Proving the ground-state spin of the complete graph on 8 sites as a hopping varies

The eight sites have one orbital each, and the 28 bonds are 1–2–…–8, 1–3, 1–4, 1–5, 1–6, 1–7, 1–8, 2–4, 2–5, 2–6, 2–7, 2–8, 3–5, 3–6, 3–7, 3–8, 4–6, 4–7, 4–8, 5–7, 5–8 and 6–8. The Hamiltonian is H = −t Σ hᵢⱼ + U Σ nᵢ↑nᵢ↓, where hᵢⱼ = Σσ (c†ᵢσ cⱼσ + h.c.) hops along a bond. Here t = 1 and U = 12, so energies are in units of t.

Let H(λ) be this Hamiltonian with the hopping on 2–4, 2–5, 2–6, 2–7 and 2–8 multiplied by λ. E(S) is the finite model's lowest energy with nine electrons and total spin S. Which spin is lowest at each point of 0.2 ≤ λ ≤ 0.6?

Lower bounds are rounded down, intervals where the spin is proved are rounded inwards, and those that contain a crossing outwards. Percentages come from the printed intervals.

Values on a grid prove nothing in between, but each E is a minimum of functions linear in λ, and so is concave. It therefore lies above the chord through any two lower bounds, between their points, and below the straight line ⟨H(λ)⟩ of any one trial state, whose slope is that state's hopping energy on the scaled bonds per unit λ. The lower bounds below come from verified Cholesky factorizations (the numbers of multiplets are 216 for S = 5/2 and eight for S = 7/2; 13 s in all), and the lines from the lowest state at each point, rounded upwards.

λ | E(5/2) ≥ | line above E(5/2) | E(7/2) ≥ | line above E(7/2) | other spins ≥
0.2 | 5.7006 | 5.6308 + 0.3497λ | 5.7886 | 5.9227 − 0.6696λ | 6.3279
0.2874 | 5.7266 | 5.6561 + 0.2455λ | 5.7266 | 5.942 − 0.7492λ | 6.3656
0.3 | 5.7296 | 5.6605 + 0.2307λ | 5.7171 | 5.9453 − 0.7603λ | 6.3688
0.6 | 5.7471 | 5.8127 − 0.1091λ | 5.4520 | 6.0514 − 0.9988λ | 6.3946

The lines above E(7/2) from λ = 0.3 and 0.6 meet at λ ≈ 0.44486, at a height of 5.6071. The nearest rival chord, under E(5/2), is at 5.7381 there and clears both ends too, so S = 7/2 on that whole interval. Between λ = 0.2 and 0.2874, the chord under E(7/2) minus the line 5.6308 + 0.3497λ above E(5/2) goes from 0.08786 to −0.00470378, which gives S = 5/2 from 0.2 up to 0.282. The points were chosen one at a time, each near the middle of a long stretch that was still open. Using every interval's chords and the lines from its two ends, they decide this much:

point added | proved | share of the range left open
0.2 and 0.6 | S = 5/2 on (0.2, 0.273); S = 7/2 on (0.313, 0.6) | 10%
0.3 | S = 5/2 on (0.2, 0.2866); S = 7/2 on (0.2883, 0.6) | 0.43%
0.2874 | S = 5/2 on (0.2, 0.28734); S = 7/2 on (0.28749, 0.6) | 0.038%

The sextet and the octet cross somewhere in 0.28734 ≤ λ ≤ 0.28749. At λ = 0.2874 their lines' slopes are 0.2455 and −0.7492, so raising λ favours the octet.